The one-dimensional soft-Coulomb model of H₄

Four electrons on a continuous line repel by w(r) = 1/√(r² + 1), in atomic units. Fixed nuclei of charges 1, 1, 1 and 1 at x = −4, −2, 0 and 4 attract each with v(x) = −1/√((x + 4)² + 1) − 1/√((x + 2)² + 1) − 1/√(x² + 1) − 1/√((x − 4)² + 1). E is the lowest triplet. Nuclear repulsion is not included.

Bounds, including those on v and orbital energies, are rounded outwards (lower ones down, upper ones up). Gaps come from the printed numbers.

Cutting the line at ±15 with Neumann conditions can only lower E, and v ≥ −0.287 outside. With one, two, three or four electrons out there, their repulsion dropped and the rest bounded as below, the energy is at least −3.990 − 0.287 = −4.277, −3.134 − 2 × 0.287 = −3.708, −1.849 − 3 × 0.287 = −2.710 or −4 × 0.287 = −1.148. So a lower bound for |x| < 15 holds on the whole line, up to −4.277.

At the nuclei, v(−4) = −1 − 1/√5 − 1/√17 − 1/√65 = −1.814, v(−2) = −1/√5 − 1 − 1/√5 − 1/√37 = −2.059, v(0) = −1/√17 − 1/√5 − 1 − 1/√17 = −1.932 and v(4) = −1/√65 − 1/√37 − 1/√17 − 1 = −1.531. Inside the cuts, orbitals 1 to 5 have energies of at least −1.849, −1.528, −1.272, −1.117, −0.827. Dropping w gives E ≥ −2 × 1.849 − 1.528 − 1.272 = −6.498.

A preliminary trial state gives E ≤ −4.43. Bazley's inequality w ≥ P[P(w + c)⁻¹P]⁻¹P − c holds for any projection P and shift c > 0. If P keeps the orbital products with energy under the cutoff −4.43 + 6c, all others stay at or above −4.43, and a finite matrix gives the bound. Projected singly, the pairs in the orbitals (1,1,2,3), even or odd under exchange, would trade means for harmonic means:
pair | number | ⟨w⟩ | 1/⟨1/(w + 0.05)⟩ − 0.05
(1,1) even | 1 | 0.648 | 0.556
(1,2) odd | 1.5 | 0.512 − 0.132 ≈ 0.380 | 0.334
(1,2) even | 0.5 | 0.512 + 0.132 ≈ 0.644 | 0.545
(1,3) odd | 1.5 | 0.304 − 0.030 ≈ 0.274 | 0.233
(1,3) even | 0.5 | 0.304 + 0.030 ≈ 0.334 | 0.242
(2,3) odd | 1 | 0.330 − 0.072 ≈ 0.258 | 0.207
First order is about −6.498 + 0.648 + 1.5 × 0.380 + 0.5 × 0.644 + 1.5 × 0.274 + 0.5 × 0.334 + 0.258 ≈ −4.122. The cutoff −4.13 keeps 376 triplets and gives −4.454. The best trial state's main configurations in the first eight orbitals have these uncertified weights.
orbitals | energy | in that matrix's lowest state | in the best trial state
(1,1,2,3) | −2 × 1.849 − 1.528 − 1.272 = −6.498 | 0.5514 | 0.5441
(1,1,2,4) | −2 × 1.849 − 1.528 − 1.117 = −6.343 | 0.1747 | 0.1729
(1,2,3,4) | −1.849 − 1.528 − 1.272 − 1.117 = −5.766 | 0.0703 | 0.0732
(1,1,2,5) | −2 × 1.849 − 1.528 − 0.827 = −6.053 | 0.0609 | 0.0608
(1,1,3,4) | −2 × 1.849 − 1.272 − 1.117 = −6.087 | 0.0458 | 0.0459
(1,1,3,5) | −2 × 1.849 − 1.272 − 0.827 = −5.797 | 0.0242 | 0.0254
(1,1,4,5) | −2 × 1.849 − 1.117 − 0.827 = −5.642 | 0.0174 | 0.0181
all others | – | 0.0553 | 0.0596

Rayleigh–Ritz with walls at ±15 gives upper bounds, and gaps are relative to w's effect, 2.05.
c | cutoff | Neumann states | lower | upper | gap | time
0.05 | −4.13 | 376 | −4.4538 | −4.4438 | 0.49% | 0.16 s
0.2 | −3.23 | 1367 | −4.4488 | −4.4455 | 0.16% | 1.2 s
So −4.4488 ≤ E ≤ −4.4455. The trial state has ⟨Σw⟩ ≈ 1.83 and largest natural occupations 1.939, 1.001, 0.996, 0.055, with 1.04, 0.96, 0.99 and 1.01 electrons nearest to x = −4, −2, 0 and 4.

Moving the four nuclei gives:
spacings | nuclear repulsion | that plus E
1, 1, 3 | 2.6163 | [−2.5830, −2.5751]
1.5, 1.5, 3.5 | 2.0485 | [−2.7479, −2.7392]
2, 2, 4 | 2w(2) + 2w(4) + w(6) + w(8) = 1.66793 | [−2.7809, −2.7775]
2.5, 2.5, 4.5 | 1.4019 | [−2.7675, −2.7604]
3.5, 3.5, 5.5 | 1.0599 | [−2.7087, −2.7061]
So along this path the total has a local minimum between (1.5, 1.5, 3.5) and (2.5, 2.5, 4.5).